Two electrons on a ring with a barrier

Two electrons (ħ = m = 1) move in the continuum on a ring of circumference 8, with −4 ≤ x ≤ 4, in the potential v(x) = 2χ[−0.5, 0.5], where χ is 1 on its interval and 0 elsewhere. They have the softened Coulomb repulsion w(r) = 1/√(r² + 0.0625) along the chord r = (8/π)|sin(πΔx/8)|. E is the lowest singlet without flux. What does a flux Φ of half a quantum do?

Bounds, including those on w and one-electron levels, are rounded outwards (lower ones down, upper ones up). Gaps come from the printed numbers.

The lowest one-electron levels are:
Φ | orbital | free wavenumber | energy to first order in v | certified at least
0 | 1 | 0 | 0 + 0.250 | 0.071
0 | 2, 3 | ±(1/4)π | 0.308 + 0.250 ± 0.225 | 0.327, 0.629
0 | 4, 5 | ±(1/2)π | 1.234 + 0.250 ± 0.159 | 1.305, 1.693
½ | 1, 2 | ±(1/8)π | 0.077 + 0.250 ± 0.244 | 0.081, 0.283
Dropping w gives E ≥ 2 × 0.071 = 0.142, and w ≥ w(8/π) ≥ 0.390 raises that to 0.532.

A preliminary trial state gives E ≤ 0.83. Bazley's inequality w ≥ P[P(w + c)⁻¹P]⁻¹P − c holds for any projection P and shift c > 0. If P keeps the orbital products with energy under the cutoff 0.83 + c, all others stay at or above 0.83, and a finite matrix gives the bound. For the orbitals (1,1) alone, ⟨w⟩ ≈ 1.114 would become 1/0.6572 − 0.7 ≈ 0.822 at c = 0.7. The cutoff 1.53 keeps seven singlets and gives 0.822. The best trial state's main configurations in the first eight orbitals have these uncertified weights.
orbitals | energy | in that matrix's lowest state | in the best trial state
(1,1) | 2 × 0.071 = 0.142 | 0.7012 | 0.6805
(2,2) | 2 × 0.327 = 0.654 | 0.1961 | 0.2073
(1,3) | 0.071 + 0.629 = 0.700 | 0.0919 | 0.0977
(3,3) | 2 × 0.629 = 1.258 | 0.0108 | 0.0119
(2,4) | 0.327 + 1.305 = 1.632 | left out | 0.0017
(4,4) | 2 × 1.305 = 2.610 | left out | 0.0003
all others | – | under 0.0005 | 0.0006

Rayleigh–Ritz gives upper bounds, and gaps are relative to w's effect, 0.684.
c | cutoff | states | lower | upper | gap | time
0.7 | 1.53 | 7 | 0.8225 | 0.8319 | 1.4% | 20 ms
3 | 3.83 | 20 | 0.8254 | 0.8272 | 0.26% | 20 ms
10 | 10.83 | 55 | 0.82609 | 0.82633 | 0.035% | 30 ms
30 | 30.83 | 160 | 0.826182 | 0.826218 | 0.0053% | 40 ms
So 0.826182 ≤ E ≤ 0.826218. The trial state has ⟨w⟩ ≈ 0.505 and largest natural occupations 1.530, 0.418, 0.051, 0.001.

The same method encloses the other states.
state | bound without w | main orbitals and weight | lower | upper | minus E
lowest triplet at Φ = 0 | 0.398 | (1,2), 98% | 0.879425 | 0.879442 | [0.053207, 0.053260]
lowest singlet at Φ = ½ | 0.162 | (1,1), 61% | 0.859228 | 0.859261 | [0.033010, 0.033079]
lowest triplet at Φ = ½ | 0.364 | (1,2), 98% | 0.847347 | 0.847371 | [0.021129, 0.021189]
The flux raises the ground state by between 0.021129 and 0.021189. The ground state is a singlet at Φ = 0 and a triplet at Φ = ½.

Other repulsions give:
w | ground state at Φ = 0 | at Φ = ½ | shift
0.1/√(r² + 0.0625) | singlet [0.24634, 0.24637] | singlet [0.27207, 0.27209] | [0.02570, 0.02575]
0.25/√(r² + 0.0625) | singlet [0.37739, 0.37743] | singlet [0.40784, 0.40788] | [0.03041, 0.03049]
0.5/√(r² + 0.0625) | singlet [0.55124, 0.55130] | singlet [0.58467, 0.58472] | [0.03337, 0.03348]
1.5/√(r² + 0.0625) | singlet [1.06834, 1.06838] | triplet [1.07753, 1.07756] | [0.00915, 0.00922]